Second-order perturbation theory made rigorous: a lower bound on the ²S energy of Sc¹⁸⁺

In Sc¹⁸⁺, N = 3 electrons move around a fixed nucleus of charge Z = 21. In atomic units their nonrelativistic Hamiltonian is H = Σ h_i + Σ 1/r_ij, with h = −½∇² − Z/r and the second sum over the 3 pairs. We bound E, the lowest energy with total spin S = 1/2, orbital angular momentum L = 0 and even parity, in the continuum and not just in a basis set. H conserves those and the z components of S and L, so we fix them all. States and levels of H always mean those of this sector. Working is shown rounded, but the final bounds have been verified in interval arithmetic from the exact integrals. Bounds on E are rounded outwards, and the windows between them come from the printed numbers. Some other working uses unrounded values, so its last digits may not match, and a number printed as zero may only be small.

Shells and pairs
The levels of h are −Z²/2n², which is −220.5 for the K shell (1s) and −55.125 for the L shell (2s and 2p). Call everything orthogonal to them external, or X. There h ≥ −Z²/18 = −24.50. The lowest occupation of the shells is K²L, with a one-electron energy of −(9/8)Z² = −496.125. Its only ²S term comes from the configuration 1s² 2s. Call it Φ. Here are the hydrogenic pair states ψ, with the mean number of pairs that Φ has in each. The last column is the squared norm of the part of ψ/r₁₂ in which both electrons are external.
pair | number | ⟨r₁₂⟩ | ⟨1/r₁₂⟩ | both external
1s² ¹S | 1 | 0.1042 | 13.12 | 84.5
1s2s ¹S | 1/2 | 0.2938 | 4.868 | 16.0
1s2s ³S | 3/2 | 0.2982 | 3.947 | 0.436

The upper bound
Summed over the pairs, the repulsion is 13.12 + (1/2)·4.868 + (3/2)·3.947 = 21.48, so the hydrogenic state has the energy −474.65. With Z − q in place of Z in its orbitals, it has −(9/8)(Z² − q²) + 1.023(Z − q). That is least at q = 0.455, and gives E ≤ −474.87. Hydrogenic orbitals with the separate charges 20.7 for 1s and 20 for 2s, made orthogonal in order of n, give E ≤ −474.96.

Floors under the other states
Bazley's inequality says that 1/r₁₂ ≥ Π(Π r₁₂ Π)⁻¹Π for any projector Π on pair states. For each pair we may choose Π according to where the other electrons are, since that commutes with everything that acts on the pair. Take Π to project on the KK or KL pair states, whichever makes the number of K electrons 2, and Π = 0 if neither does. The resulting Hamiltonian conserves the occupation of the shells. With two K electrons, each pair within the K and L shells keeps a repulsion of 1/⟨r₁₂⟩. All other pairs keep nothing.

Each other occupation that occurs in the sector has a floor under its energy.
occupation | one-electron energy ≥ | lowest term | repulsion kept | floor
K²X | −465.50 | 1s² ¹S | 9.60 | −455.90
KL² | −330.75 | – | 0 | −330.75
KLX | −300.12 | – | 0 | −300.12
KX² | −269.50 | – | 0 | −269.50
L³ | −165.38 | – | 0 | −165.38
L²X | −134.75 | – | 0 | −134.75
LX² | −104.12 | – | 0 | −104.12
The only remaining occupation that symmetry doesn't rule out is X³, with a floor of −73.50.
Φ itself keeps a repulsion of 16.33, for an energy of −479.79. So far, then, E ≥ −479.80.

Treating Φ exactly
We needn't give up any repulsion in Φ. Let μ = ⟨Φ|H|Φ⟩ = −474.65, and let R = (H − μ)Φ be the residual. Divide the states orthogonal to Φ into parts, such that H is at least the operator that equals μ + g_c on part c, and let w_c be the squared norm of R in that part. For a state aΦ + Σ χ_c, completing the square in each χ_c gives
⟨H − μ + x⟩ ≥ x|a|² + Σ [2 Re(a⟨χ_c|R⟩) + (x + g_c)|χ_c|²] ≥ [x − Σ w_c/(x + g_c)]|a|².
So E ≥ μ − x whenever every x + g_c is positive and x ≥ Σ w_c/(x + g_c). This is the Feshbach–Schur, or Löwdin, bound. Each gap g_c is a floor less μ.

Since Φ is an eigenstate of Σ h_i, R is just the part of (Σ 1/r_ij)Φ that is orthogonal to Φ. Its weight in KX² is (1/2)·16.0 + (3/2)·0.436 = 8.67. Its weight in K²X can be estimated from the spherical mean Y(r) of the potential that an outer electron feels from the others. The external part of Y times its orbital has a squared norm of ⟨Y²⟩ less the part within K and L, which is 116.9 − 91.79 = 25.1 for 2s. That adds up to 25.1 over the outer electrons, and with exchange and the other moves it is 16.5. Its whole squared norm is the variance σ² = 146, and the lowest gap is g = 18.75. Temple's inequality would give x = σ²/g = 7.77. Our inequality with a single part needs x(x + 18.75) = 146, or x = 5.91. But not all of R lies at the lowest floor. With one part for each occupation, x = 1.29:
part | weight w | gap g | w/(x + g)
K²X | 16.5 | 18.75 | 0.82
KL² | 4.45 | 143.9 | 0.03
KLX | 26.6 | 174.5 | 0.15
KX² | 8.67 | 205.1 | 0.04
L³ | 0.386 | 309.3 | 0.00
L²X | 4.44 | 339.9 | 0.01
LX² | 84.5 | 370.5 | 0.23

Step 1
We can divide a part further by the hydrogenic shell n of its external electrons, counting the continuum as n = ∞. Beyond shell n, each has h ≥ −Z²/2(n + 1)². At each step we try separating the next shell wherever we can, as far as n = 4 for one external electron and n = 3 for two.

The Hamiltonian H′ behind the floors discards D = H − H′ ≥ 0, whose mean in Φ is Δ = 21.48 − 16.33 = 5.15. With P = |Φ⟩⟨Φ|, our bound amounts to dropping (1 − P)D(1 − P). If we drop (1 − τP)D(1 − τP) instead, R is multiplied by τ, and Φ loses (1 − τ)²Δ. Writing s = Σ w_c/(x + g_c), the condition becomes x ≥ (1 − τ)²Δ + τ²s, which at the best τ is x ≥ sΔ/(s + Δ).

Of the five divisions that we try, we list the best two.
try | x falls by
separate n = 3 in K²X | 0.22
separate n = 3 in LX² | 0.01
use the discarded repulsion | 0.25
So we use the discarded repulsion. Then x = 1.04, with s = 1.30.

Step 2
try | x falls by
separate n = 3 in K²X | 0.15
separate n = 3 in KLX | 0.01
separate n = 3 in KX² | 0.00
separate n = 3 in L²X | 0.00
separate n = 3 in LX² | 0.01
So we separate n = 3 in K²X. Then x = 0.89, with:
part | weight w | gap g | w/(x + g)
K²X with n = 3 for X | 3.56 | 18.75 | 0.18
K²X with n ≥ 4 for X | 13.0 | 29.46 | 0.43

Step 3
The floors don't need any repulsion in Φ. So where Π would put a pair's electron back in the L shell to make K²L, we can instead project on pairs with that electron in shell n = 3. The largest eigenvalue of r₁₂ is under 13.62/Z with a K partner, so that shell's floor in K²X rises by 21(2/13.62) = 3.08. But Φ then keeps only its KK repulsion, so Δ grows to 11.88.

try | x falls by
separate n = 4 in K²X | 0.04
separate n = 3 in KLX | 0.01
separate n = 3 in KX² | 0.00
separate n = 3 in L²X | 0.00
separate n = 3 in LX² | 0.01
let the n = 3 electron of K²X feel the repulsion | −0.07
So we separate n = 4 in K²X. Then x = 0.85, with:
part | weight w | gap g | w/(x + g)
K²X with n = 4 for X | 1.12 | 29.46 | 0.04
K²X with n ≥ 5 for X | 11.8 | 34.43 | 0.34

Step 4
try | x falls by
separate n = 3 in KLX | 0.01
separate n = 3 in KX² | 0.00
separate n = 3 in L²X | 0.00
separate n = 3 in LX² | 0.01
let the n = 3 electron of K²X feel the repulsion | −0.07
We keep a try only if it lowers x by at least 0.02, before rounding. Here none does, so we stop.

The proof
Take x = 0.86. The lowest gap of any state is 18.75, so every x + g_c is positive, and Σ w_c/(x + g_c) = 3.5586/19.606 + 1.1157/30.325 + 11.836/35.286 + 4.4491/144.76 + 26.648/175.38 + 8.6722/206.01 + 0.38553/310.13 + 4.4392/340.76 + 84.488/371.38 = 1.020. With Δ = 5.147, that makes sΔ/(s + Δ) = 0.851 ≤ x. So E ≥ μ − 0.86, with μ ≥ −474.65.

Result
−475.51 ≤ E ≤ −474.96. The window of 0.55 is 2.6% of the hydrogenic state's repulsion, where Bazley's inequality alone left 4.84.